Lower bounds from spin-reflection positivity for a C₁₀H₁₀ non-Kekulé diradical with one hexagon in the extended Hubbard model

The molecule is C₁₀H₁₀, with the SMILES [CH2]C(=C)c1ccccc1[CH2]. Its 10 carbons, numbered in that order, have one π orbital each, and the 10 bonds are 1–2–3, 4–5–…–10, 2–4 and 4–9. The Hamiltonian is H = −t Σ hᵢⱼ + U Σ nᵢ↑nᵢ↓ + V Σ (nᵢ − 1)(nⱼ − 1), where hᵢⱼ = Σσ (c†ᵢσ cⱼσ + h.c.) hops along a bond. Here t = 1, U = 4 and V = 1.5 on the bonds, so energies are in units of t.

E(M) is the lowest energy of this finite lattice model with 10 π electrons and Sᶻ = M, that is, with total spin at least M. We certify these energies and the spin gap.

Bounds are rounded outwards (lower ones down, upper ones up), unless marked ≈. Differences and percentages come from the printed numbers, and errors marked < are rounded up.

Atoms 1, 3, 4, 6, 8 and 10 form one sublattice, against four in the other, and we start from half the difference, M = 1. Exchange particles and holes for the down spins, with a sign on one sublattice. A state becomes a 210×210 matrix W, indexed by the occupations a of six up electrons and b of six down holes. H acts as L(W) = TW + WT + D∘W, where T is the spinless hopping, ∘ multiplies entries, and D(a, b) = ½Σᵢⱼ Vᵢⱼ(aᵢ − bᵢ)(aⱼ − bⱼ) with Vᵢᵢ = 4. Moving one electron from atom 1 to 2 costs D = 4 − 1.5 = 2.5. The matrix V has no eigenvalue below 0.59, so the cross term −a·Vb is minus a Gram matrix.

Replacing a Hermitian W by |W| can't raise that term and changes no other, so some lowest state has W₀ ⪰ 0 (Lieb). If W ≻ 0 and L(W) ⪰ eW, then E(1) tr(W₀W) = tr(W₀L(W)) ≥ e tr(W₀W). This matrix form of Barta's bound needs only 210×210 factorizations for 44,100 amplitudes. The Hückel levels are ±2.267, ±1.603, ±1.250, ±0.852 and 0 (twice). W = 1 has L(W) = 2T, so the lowest six give e ≈ 2×(−5.972) = −11.944. The best determinant found gives −6.35232 and a converged Lanczos vector −7.16107. Errors below are measured from the latter, as shares of the correlation energy between the two, 0.80875.

The matrix exp(−βT) is a projected spin-density-wave state, and multiplying its entries by exp(−gD), a Jastrow factor, keeps it positive. With tr W² = 1 and δ = 10⁻⁷ added to the diagonal, the largest e and the Rayleigh quotient bracket E(1) (a dash is below −100):

β | g = 0 | g = 0.05 | g = 0.1 | g = 0.2 | g = 0.3
0.3 | [−9.0, −4.7] | [−9.2, −4.3] | [−9.4, −3.9] | [−9.9, −3.3] | [−10.3, −2.6]
0.5 | [−9.2, −5.9] | [−8.4, −5.7] | [−8.5, −5.4] | [−9.0, −4.7] | [−9.5, −4.0]
0.7 | [−25, −6.32] | [−10.3, −6.34] | [−7.95, −6.22] | [−8.5, −5.6] | [−9.1, −4.9]
1.5 | [–, −6.0] | [−45, −6.57] | [−19, −6.84] | [−8.4, −6.91] | [−8.8, −6.51]
3 | [–, −5.7] | [−63, −6.33] | [−28, −6.74] | [−14.4, −7.04] | [−11.2, −6.83]
10 | [–, −5.5] | [–, −6.24] | [−93, −6.67] | [−72, −7.00] | [−73, −6.84]

The best lower bound here, at β = 0.7 and g = 0.1, errs by 98%, and the best upper bound, at β = 3 and g = 0.2, by 15%. The latter state's own lower bound is worse than that of W = 1. Lanczos vectors grown from W = 1 needn't be positive, so δ is tuned for their lower bounds.

steps | least eigenvalue of W | δ | E(1) ≥ | error | E(1) ≤ | error
4 | −0.03 | 0.1 | −8.78 | 200% | −5.952 | 149%
8 | −0.01 | 0.1 | −8.39 | 152% | −6.986 | 22%
12 | −0.005 | 0.1 | −9.45 | 283% | −7.150 | 1.4%
16 | −0.002 | 0.03 | −9.39 | 276% | −7.16055 | 0.064%
24 | −4×10⁻⁶ | 3×10⁻⁴ | −7.33 | 21% | −7.16107 | <0.002%
32 | 5×10⁻⁷ | 10⁻⁵ | −7.175 | 1.7% | −7.16107 | <0.002%

After 80 Lanczos steps, W's eigenvalues begin 0.893, 0.202, 0.177, 0.164 and 0.145. With δ = 10⁻⁹ it proves −7.16108 ≤ E(1) ≤ −7.16107, in 0.4 s. Other sectors go the same way.

M | size of W | free electrons | E(M) ≥ | E(M) ≤ | E(M) − E(M − 1)
0 | 252 | −11.944 | −7.1611 | −7.1610 | –
1 | 210 | −11.944 | −7.1611 | −7.1610 | [−0.0001, 0.0001]
2 | 120 | −10.240 | −6.0596 | −6.0595 | [1.1014, 1.1016]
3 | 45 | −7.740 | −4.4324 | −4.4323 | [1.6271, 1.6273]
4 | 10 | −4.534 | −2.5273 | −2.5272 | [1.9050, 1.9052]
5 | 1 | 0.000 | 0.0000 | 0.0000 | [2.5272, 2.5273]

So E(1) belongs to a triplet, no state lies more than 0.0001 below it, and the lowest state of higher spin is 1.1014 to 1.1016 above it, against 1.704 for free electrons.